The magnetization curve of the spin-(½, 3/2) Heisenberg bond-alternating chain

Each cell n ∈ ℤ has spins aₙ and bₙ of lengths ½ and 3/2 (ħ = 1), and

H = H₀ − h Sᶻ_total, with H₀ = Σₙ [aₙ·bₙ + 2 bₙ·aₙ₊₁].

Bound M, the ground state's Sᶻ per cell, for h ≥ 0.

Bounds on energies, M and h are rounded outwards (lower ones down, upper ones up). Widths come from the printed bounds.

Let e(h) be the ground-state energy per cell. At h = 4.5, the translates of

K = 0.2 a₁·b₁ + 0.8 a₂·b₂ + 0.6 b₁·a₂ + 1.4 b₂·a₃ − 0.2 aᶻ₁ − 2 aᶻ₂ − 2.3 aᶻ₃ − 1.1 bᶻ₁ − 3.4 bᶻ₂

add up to H. The lowest sectors of K begin at −7.5783 for total Sᶻ = 3/2 (20 states), −7.574 for 5/2 (12), −7.425 for 7/2 (5) and −6.75 for 9/2 (1). So e(4.5) ≥ −7.579.

Below, L ≤ e comes in the same way from clusters of up to seven spins, with the best added operator that cancels between translates. These are separate certificates, which are not printed, and L(4.5) = −7.55211 improves on the bound from K. A matrix-product state with ⟨H₀⟩ ≤ ε and magnetization m (both rounded safely) gives e ≤ U = ε − hm, rounded up. Reversing all spins shows that M ≥ 0 for h > 0. A ground state at h is a trial state at h′, so (h′ − h)M ≤ U(h) − L(h′), and the best h′ on each side gives the last column. A cluster certificate proves M = 2 for h > 6.001.

h | ε | m | U | L | proved M
0 | −3.05144 | 1 | −3.05144 | −3.05233 | within ±1.01
0.5 | −3.05144 | 1 | −3.55144 | −3.55206 | 0.9982 to 1.0002
1 | −3.05144 | 1 | −4.05144 | −4.05204 | 0.9991 to 1.0002
1.5 | −3.05144 | 1 | −4.55144 | −4.55203 | 0.99940 to 1.00023
2 | −3.05144 | 1 | −5.05144 | −5.05203 | 0.99958 to 1.00027
2.5 | −3.05144 | 1 | −5.55144 | −5.55203 | 0.99969 to 1.00034
3 | −3.05144 | 1 | −6.05144 | −6.05203 | 0.99975 to 1.00045
3.5 | −3.05144 | 1 | −6.55144 | −6.55204 | 0.99979 to 1.00067
4 | −3.05144 | 1 | −7.05144 | −7.05204 | 0.9998 to 1.0014
4.5 | −3.05144 | 1 | −7.55144 | −7.55211 | 0.99 to 1.27
5 | −1.3901 | 1.3553 | −8.1666 | −8.185 | 1.22 to 1.50
5.5 | −0.3001 | 1.5627 | −8.8949 | −8.915 | 1.41 to 1.72
6 | 2.25001 | 2 | −9.74999 | −9.75001 | 1.66 to 2
6.5 | 2.25 | 2 | −10.75 | −10.75 | 2

The trial energy −3.05144 − h exceeds L(0) by at most 0.00089 and L(4.5) by at most 0.00067, so 1 − 0.00089/h ≤ M ≤ 1 + 0.00067/(4.5 − h) in between. For 1.125 ≤ h ≤ 3.375, this keeps M within 0.9992 to 1.0006, where 1 is 1/2 of saturation. The trial state at h = 0 has, averaged over n, ⟨aᶻₙ⟩ = −0.340, ⟨bᶻₙ⟩ = 1.340, ⟨aₙ·bₙ⟩ = −0.754 and ⟨bₙ·aₙ₊₁⟩ = −1.149.

At h = 2.5, the rows 0.5 and 4.5 give (−3.55206 + 5.55144)/2 ≤ M ≤ (−5.55144 + 7.55211)/2. That interval depends on the cluster (a run of sites in the order a₁, b₁, a₂, …) as follows. The row a₁…a₃ beats the −7.579 of K on the same cluster, because K has only simple weights and no other added operator.

best of up to three clusters of each length, by the sum of both L | L(0.5) | L(4.5) | M(2.5) | width, as a part of saturation | time
b₁a₂b₂ | −3.592 | −7.985 | 0.97 to 1.22 | 13% | 0.1 s
b₁…a₃ | −3.588 | −7.588 | 0.981 to 1.019 | 1.9% | 0.2 s
a₁…a₃ | −3.56081 | −7.563 | 0.995 to 1.006 | 0.55% | 0.3 s
a₁…b₃ | −3.5554 | −7.5554 | 0.9980 to 1.0020 | 0.20% | 1 s
first table (up to 7 spins) | −3.55206 | −7.55211 | 0.99969 to 1.00034 | 0.033% | 8 s

The rounded table can't prove an exactly flat plateau, but it limits how wide one can be. A state of magnetization M has ⟨H₀⟩ ≥ L + hM for every row of the first table. To be a ground state it must lie at or below every trial energy, which is possible only between the fields listed here for chosen values of M.

M | ⟨H₀⟩ ≥ | lowest h | highest h
0 | −3.05233 | 0 | (−3.05144 + 3.05233)/1 ≤ 0.01
1 | −3.05203 | 0 | (−1.3901 + 3.05203)/(1.3553 − 1) ≤ 4.68